4-state Potts model on the Lieb lattice, with J₁, J₂ and J₃′

The infinite Lieb lattice consists of the integer points (x, y) with no odd coordinate (type A) or one (type B), with metric R² = x² + y². Each site has one of 4 colours s, and H = Σ J δ(sᵢ, sⱼ), counting each pair once, with couplings labelled by symmetry class.

class | R² | example | pairs per site
1 | 1 | (0,0) to (1,0), A–B | 4/3
2 | 2 | (1,0) to (0,1), B–B | 4/3
3′ | 4 | (−1,0) to (1,0), B–B, a site at its midpoint | 2/3

Bound the ground-state energy per site, E₀, for (J₁, J₂, J₃′) = (−10, 4, 5), (−2, 1, 2) and (−4, 3, 2).

With spatial averages P = ⟨δ(sᵢ, sⱼ)⟩, the energy per site is E = (4/3)J₁P₁ + (4/3)J₂P₂ + (2/3)J₃′P₃′. An inequality that holds in every state of a small cluster can be averaged over all the cluster's symmetry images. That makes it a linear constraint on these moments in any configuration, periodic or not. Below, a, b, c, … are the values on a cluster's sites, in order, and brackets give the classes of their pairs. Each step adds a constraint that the last optimum violates, and minimizes E again. The steps were picked from a wider search, with the final certificate known.

For (−10, 4, 5), E = −(40/3)P₁ + (16/3)P₂ + (10/3)P₃′. Term by term, E ≥ −40/3 at the moments (P₁, P₂, P₃′) = (1, 0, 0).
On the right triangle a (0,0), b (1,0), c (0,1) [ab, ac in class 1; bc in 2], weights −1, 1, 1 give ⟨Σ N²⟩ = 3 − 4P₁ + 2P₂ ≥ 1, or L₁ = 1 − 2P₁ + P₂ ≥ 0. Here N is the total weight of the sites of one colour, and 4 integers with a given sum have the least Σ N² when as equal as possible. It was −1 at the last optimum; now linear programming gives E ≥ −8 at (1, 1, 0).
On the straight row a (−1,0), b (0,0), c (1,0) [ab, bc in 1; ac in 3′], weights 1, −1, 1 give ⟨Σ N²⟩ = 3 − 4P₁ + 2P₃′ ≥ 1, or L₂ = 1 − 2P₁ + P₃′ ≥ 0. It was −1; now E ≥ −20/3 at (1/2, 0, 0).
On a (−1,0), b (0,0), c (1,0), d (0,1) [ab, bc, bd in 1; ad, cd in 2; ac in 3′], weights 1, −1, 1, 1 give ⟨Σ N²⟩ = 4 − 6P₁ + 4P₂ + 2P₃′ ≥ 1+1, or L₃ = 1 − 3P₁ + 2P₂ + P₃′ ≥ 0. It was −1/2; now E ≥ −6 at (2/3, 1/3, 1/3).
On the centred square a (0,−1), b (−1,0), c (0,0), d (1,0), e (0,1) [ac, bc, cd, ce in 1; ab, ad, be, de in 2; ae, bd in 3′], weights 1, 1, −2, 1, 1 give ⟨Σ N²⟩ = 8 − 16P₁ + 8P₂ + 4P₃′ ≥ 1+1, or L₄ = 3 − 8P₁ + 4P₂ + 2P₃′ ≥ 0. It was −1/3; now E ≥ −17/3 at (3/4, 1/2, 1/2).
The certificate is E + 17/3 = (4/3)L₁ + (4/3)L₂ + L₄, in which no term is negative. From above, a search of periodic cells suggests colour 1 at (0,1); otherwise colour 2, with periods (2,2), (2,−2) (6-site √2×√2 cell). Per cell 6 of 8, 4 of 8 and 2 of 4 pairs are alike, which matches the optimum, so E₀ = −17/3.
Relative to the ordering energy (a uniformly random configuration’s energy minus this one’s), −7/6 + 17/3 = 9/2, the gap went 170%, 52%, 22%, 7.4%, 0, and dropping one constraint reopens it to 7.4% (L₁), 15% (L₂) or 7.4% (L₄). For general couplings the multipliers are (−4J₁ − 4J₂ − 4J₃′)/3 on L₁, (−2J₁ − 4J₂)/3 on L₂ and (J₁ + 2J₂ + J₃′)/3 on L₄. Varying J₂ alone, the proof holds for 5/2 ≤ J₂ ≤ 5. Below 5/2 the structure is beaten by colour 1 everywhere, with moments (1, 1, 1). Above 5 it is beaten by colour 1 at (0,1); colour 2 at (0,3); otherwise colour 3, with periods (2,2), (2,−2) (6-site √2×√2 cell), with moments (1/2, 0, 1/2).

For (−2, 1, 2), E = −(8/3)P₁ + (4/3)P₂ + (4/3)P₃′. With L₁ to L₄, E ≥ −1 at (1/2, 1/4, 0).
The certificate is E + 1 = (1/3)L₄ + (2/3)P₃′. Take colour 1 at (1,0); colour 2 at (0,1); otherwise colour 3, with periods (2,2), (2,−2) (6-site √2×√2 cell). Per cell 4 of 8, 2 of 8 and 0 of 4 pairs are alike, which matches the optimum, so E₀ = −1.
In this structure (0,1) and its periodic copies can each change at no cost, and no two share a term, so the residual entropy is at least (1/6) ln 2 per site.

For (−4, 3, 2), E = −(16/3)P₁ + 4P₂ + (4/3)P₃′. With L₁ to L₄, E ≥ −2 at (1/2, 0, 1/2).
The certificate is E + 2 = (2/3)L₄ + (4/3)P₂. Take colour 1 at (0,1); colour 2 at (0,3); otherwise colour 3, with periods (2,2), (2,−2) (6-site √2×√2 cell). Per cell 4 of 8, 0 of 8 and 2 of 4 pairs are alike, which matches the optimum, so E₀ = −2.
The simpler choice of colour 1 where x ≡ 1 mod 2; otherwise colour 2 (3-site cell) has moments (1/2, 0, 1), so the certificate's nonzero term is L₄ = 1, and it lies (2/3)·1 = 2/3 above the lower bound.

The searches whose results were kept took under 0.01 s, with candidate clusters and inequalities already listed.